BHe⁶⁺ at a bond length of 1: a two-sided bound from Temple's inequality, and the terms that raise the lower bound

An electron moves around two fixed nuclei on the z axis: A, of charge 5, at z = −0.5, and B, of charge 2, at z = 0.5. The boron nucleus is A, not B. The electron's distances are a from A and b from B. E is the ground-state energy. In atomic units, without the constant Coulomb energy between A and B,
  H = −∇²/2 + V, with V = −5/a − 2/b.
The task is to bound E from both sides, without a basis set. Proved bounds are rounded outwards at each step, starting from unrounded values. The window and the final percentages come from the printed energies, and a number after “at most” is rounded up.

The configurations are |a − b| ≤ 1 ≤ a + b. Let c = (a² + b² − 1)/(2ab), the cosine of the angle between the directions to A and B. The lowest state is unique and has no nodes, so it is a function of a and b. With Δ = ∇²,
  |∇a|² = 1, |∇b|² = 1, ∇a·∇b = c, Δa = 2/a, Δb = 2/b.

Let E₁ be the next level among states of this form, or the start of their continuum if there is none. On these states (H − E)(H − E₁) ≥ 0, as no level lies between. For a trial state with mean ⟨H⟩ < E₁ and variance σ² = ⟨H²⟩ − ⟨H⟩², that gives
  ⟨H⟩ − σ²/(E₁ − ⟨H⟩) ≤ E ≤ ⟨H⟩ (Temple's inequality).
E₁ may be replaced by a proved lower bound that is still above ⟨H⟩, but not by a variational estimate, which is too high. So first bound E₁ from below.

Give the nuclei shares κ₁ and κ₂ of the kinetic energy, with κ₁ + κ₂ = 1. The two parts are hydrogen-like, with levels −25/(2κ₁n²) and −2/(κ₂n²) for n ≥ 1. At the best split, these add up to −(5/n₁ + 2/n₂)²/2. By Weyl's inequality, n₁ = n₂ = 1 bounds the lowest level, and n₁ = 2, n₂ = 1 the second. This proves E₁ ≥ −10.125.

That argument ignores how much the two nuclei's lowest orbitals overlap. The Birman–Schwinger principle uses it. Let T = (k² − ∇²)/2. The eigenvalues of T⁻¹(1/a) are 1/(kn) for n ≥ 1, and the largest belongs to the Sturmian exp(−ka). So in the inner product ⟨f|T|g⟩,
  kT⁻¹(5/a + 2/b) ≤ 7/2 + (5Π₁ + 2Π₂)/2,
where Π₁ and Π₂ project on the two nuclei's Sturmians. Their overlap is O = (1 + w) exp(−w), with w = k, so the second largest eigenvalue of 5Π₁ + 2Π₂ is Λ = 3.5 − √(2.25 + 10O²). At most one level lies below −k²/2 if 7/2 + Λ/2 ≤ k. Iterate, working from unrounded values and rounding k up:
  k | O | Λ | 7/2 + Λ/2
  4.5 | 0.0611 | 1.9876 | 4.4938
The condition holds at k = 4.5, which proves E₁ ≥ −10.13.

The better of these is E₁ ≥ −10.125. Now take ψ = P exp(−S). For any function g,
  H(g exp(−S)) = (Wg + ∇S·∇g − Δg/2) exp(−S), with W = V + ΔS/2 − |∇S|²/2.
The variance is the mean square of Hψ/ψ − ⟨H⟩, the deviation of the local energy. Each round shows how much of it lies in a few regions, but chooses its term by scanning a fixed list of 20 terms for P and 3 for S, with S limited to three terms in all. A constant in a denominator is tried at two values, and the better is used. Terms are ranked by the lower bound that they give. The best term, one of the next four, the one with the lowest ⟨H⟩ and a few drawn at random are shortlisted and optimized more thoroughly, and the best of them is kept. A large variational calculation, which is no part of the proof, is done first to set the regions and the constants, to measure gains and to judge when to stop.
The tables below are only computed. Those of the shortlists use unrounded values, and leave out near-ties with the best. For each state that is kept, P is optimized again after S is rounded, and ⟨H⟩ and σ² are enclosed by quadrature with rigorous error bounds.

Start with S = 4.996a + 0.1b and P = 1. The local energy is
  W = −0.004/a − 1.9/b − 12.485008 − 0.4996c,
so its mean and variance follow from those of its terms, which are shown rounded:
  term | mean | covariances with the terms so far
  1/a | 5.01417 | 25.08
  1/b | 1.007741 | −0.019, 0.05506
  c | 0.181694 | −0.306, −0.0961, 0.3124
Then ⟨H⟩ ≈ −14.51055 and σ² ≤ 0.0932. Temple's correction is at most 0.0932/4.38 ≤ 0.0213, which proves −14.5319 ≤ E ≤ −14.5105.

Round 1. Of four regions, which may overlap, those with the most variance are:
  region | probability | share of σ² | mean deviation there
  b < 0.5 | 1% | 55% | −2.5
  a > 0.6 | 6% | 64% | −0.17
  c < −0.7 | 9% | 31% | −0.07
With S = αa + βb, some shortlisted terms for P have these values of ∇S·∇g − Δg/2:
  g = b²: −3 + 2βb + 2αbc
  g = (a − b)²: −2(a − b)/a + 2(a − b)/b + 2(c − 1) + 2α(1 − c)(a − b) + 2β(a − b)(c − 1)
  g = 1/(0.5 + b)²: 2/(b(0.5 + b)³) − 2β/(0.5 + b)³ − 2αc/(0.5 + b)³ − 3/(0.5 + b)⁴
  g = (a − b)⁶: −6(a − b)⁵/a + 6(a − b)⁵/b + 30(a − b)⁴(c − 1) + 6α(1 − c)(a − b)⁵ + 6β(a − b)⁵(c − 1)
With all the parameters optimized again for each shortlisted term:
  term | its coefficient | ⟨H⟩ | σ² | lower bound
  b² in P | 0.89 | −14.51341 | 0.0568 | −14.5264
  (a − b)² in P | 0.11 | −14.51638 | 0.0346 | −14.5243
  1/(0.5 + b)² in P | 0.18 | −14.51243 | 0.0665 | −14.5276
  (a − b)⁶ in P | 0.0088 | −14.51262 | 0.0724 | −14.5291
Keep (a − b)² in P. Rounded, S = 4.8a + 0.3b and P = 1 + 0.12(a − b)².
Then ⟨H⟩ ≈ −14.516560 and σ² ≤ 0.0340. Temple's correction is at most 0.0340/4.39 ≤ 0.00775, which proves −14.52432 ≤ E ≤ −14.51656.

Round 2. Of four regions, which may overlap, those with the most variance are:
  region | probability | share of σ² | mean deviation there
  b < 0.5 | 1% | 67% | −0.8
  a > 0.6 | 6% | 78% | 0.09
  c < −0.7 | 9% | 16% | 0.05
With S = αa + βb, some shortlisted terms for P have these values of ∇S·∇g − Δg/2:
  g = (a − b)³: −3(a − b)²/a + 3(a − b)²/b + 6(a − b)(c − 1) + 3α(1 − c)(a − b)² + 3β(a − b)²(c − 1)
  g = a²: −3 + 2αa + 2βac
  g = (a + b)²: −2(a + b)/a − 2(a + b)/b − 2(1 + c) + 2α(1 + c)(a + b) + 2β(1 + c)(a + b)
With all the parameters optimized again for each shortlisted term:
  term | its coefficient | ⟨H⟩ | σ² | lower bound
  (a − b)³ in P | 0.057 | −14.51743 | 0.0223 | −14.5225
  a² in P | −0.086 | −14.51682 | 0.0256 | −14.5227
  (a + b)² in P | −0.025 | −14.51696 | 0.0257 | −14.5228
  b² in P | 0.86 | −14.51636 | 0.0329 | −14.5239
Keep (a − b)³ in P. Rounded, S = 4.74a + 0.36b and P = 1 + 0.24(a − b)² + 0.056(a − b)³.
Then ⟨H⟩ ≈ −14.517357 and σ² ≤ 0.0227. Temple's correction is at most 0.0227/4.39 ≤ 0.00518, which proves −14.52254 ≤ E ≤ −14.51735.

Round 3. Of four regions, which may overlap, those with the most variance are:
  region | probability | share of σ² | mean deviation there
  b < 0.5 | 1% | 56% | −0.1
  a > 0.6 | 7% | 70% | 0.15
  c < −0.7 | 9% | 12% | 0.02
With S = αa + βb, some shortlisted terms for P have these values of ∇S·∇g − Δg/2:
  g = 1/(a + b): 1/(a(a + b)²) + 1/(b(a + b)²) − α(1 + c)/(a + b)² − β(1 + c)/(a + b)² − 2(1 + c)/(a + b)³
  g = 1/(0.5 + a + b): 1/(a(0.5 + a + b)²) + 1/(b(0.5 + a + b)²) − α(1 + c)/(0.5 + a + b)² − β(1 + c)/(0.5 + a + b)² − 2(1 + c)/(0.5 + a + b)³
  g = (a + b)³: −3(a + b)²/a − 3(a + b)²/b − 6(1 + c)(a + b) + 3α(1 + c)(a + b)² + 3β(1 + c)(a + b)²
With all the parameters optimized again for each shortlisted term:
  term | its coefficient | ⟨H⟩ | σ² | lower bound
  (a + b)² in P | −0.024 | −14.517864 | 0.0150 | −14.52129
  1/(a + b) in P | −0.060 | −14.517900 | 0.0145 | −14.52121
  1/(0.5 + a + b) in P | −0.16 | −14.517915 | 0.0143 | −14.52117
  (a + b)³ in P | −0.0062 | −14.517869 | 0.0154 | −14.52137
  (a − b)⁴ in S | −0.060 | −14.517723 | 0.0142 | −14.52095
Keep (a − b)⁴ in S, although 1/(0.5 + a + b) in P gives a lower ⟨H⟩. Rounded, S = 4.73a + 0.37b − 0.06(a − b)⁴ and P = 1 + 0.335(a − b)² + 0.208(a − b)³.
Then ⟨H⟩ ≈ −14.517696 and σ² ≤ 0.0144. Temple's correction is at most 0.0144/4.39 ≤ 0.00329, which proves −14.52099 ≤ E ≤ −14.51769.

Round 4. Of four regions, which may overlap, those with the most variance are:
  region | probability | share of σ² | mean deviation there
  b < 0.5 | 1% | 24% | 0.10
  a > 0.6 | 7% | 48% | 0.16
  c < −0.7 | 9% | 10% | 0.04
With S = αa + βb + γ(a − b)⁴, some shortlisted terms for P have these values of ∇S·∇g − Δg/2:
  g = 1/(0.5 + a): 1/(a(0.5 + a)²) − α/(0.5 + a)² + 4γ(a − b)³(c − 1)/(0.5 + a)² − βc/(0.5 + a)² − 1/(0.5 + a)³
  g = 1/(a + b): 1/(a(a + b)²) + 1/(b(a + b)²) − α(1 + c)/(a + b)² − β(1 + c)/(a + b)² − 2(1 + c)/(a + b)³
  g = a: −1/a + α + 4γ(1 − c)(a − b)³ + βc
With all the parameters optimized again for each shortlisted term:
  term | its coefficient | ⟨H⟩ | σ² | lower bound
  1/(0.5 + a) in P | −0.023 | −14.518102 | 0.00778 | −14.51987
  1/(a + b) in P | −0.062 | −14.518244 | 0.00545 | −14.51948
  a in P | 0.48 | −14.518184 | 0.00545 | −14.51943
Keep a in P, although 1/(a + b) in P gives a lower ⟨H⟩. Rounded, S = 5.12a + 0.39b − 0.1(a − b)⁴ and P = 1 + 0.435(a − b)² + 0.324(a − b)³ + 0.477a.
Then ⟨H⟩ ≈ −14.518191 and σ² ≤ 0.00544. Temple's correction is at most 0.00544/4.39 ≤ 0.00124, which proves −14.51944 ≤ E ≤ −14.51819.

Round 5. Of four regions, which may overlap, those with the most variance are:
  region | probability | share of σ² | mean deviation there
  b < 0.5 | 1% | 51% | 0.17
  a > 0.6 | 6% | 56% | 0.02
  c < −0.7 | 9% | 21% | 0.06
With S = αa + βb + γ(a − b)⁴, some shortlisted terms for P have these values of ∇S·∇g − Δg/2:
  g = b: −1/b + β + 4γ(a − b)³(c − 1) + αc
  g = b²: −3 + 2βb + 8γb(a − b)³(c − 1) + 2αbc
With all the parameters optimized again for each shortlisted term:
  term | its coefficient | ⟨H⟩ | σ² | lower bound
  1/(a + b) in P | −0.035 | −14.518252 | 0.00425 | −14.51922
  b in P | 0.19 | −14.518253 | 0.00433 | −14.51924
  b² in P | −0.096 | −14.518281 | 0.00256 | −14.51886
  (a − b)²/(a + b) in P | 0.031 | −14.518176 | 0.00507 | −14.51933
  a(a − b)² in P | −0.13 | −14.518251 | 0.00264 | −14.51885
  1/(0.5 + a) in P | 0.0083 | −14.518177 | 0.00541 | −14.51941
Keep a(a − b)² in P, although b² in P gives a lower ⟨H⟩. Rounded, S = 5.25a + 0.36b − 0.15(a − b)⁴ and P = 1 + 0.546(a − b)² + 0.48(a − b)³ + 0.698a − 0.135a(a − b)².
Then ⟨H⟩ ≈ −14.5182525 and σ² ≤ 0.00268. Temple's correction is at most 0.00268/4.39 ≤ 6.11×10⁻⁴, which proves −14.518864 ≤ E ≤ −14.518252.
In one more round, the best term closes less than a fifth of the gap from the last table's best bound to the large calculation's E, so stop here.

The window is 6.1×10⁻⁴ wide, at most 4.3×10⁻⁵ of the binding energy below the continuum at 0. The large variational calculation gives E ≈ −14.518334 and E₁ ≤ −6.57 (computed). So 87% of the window lies below E, and a better bound on E₁ could cut Temple's correction by at most 45%.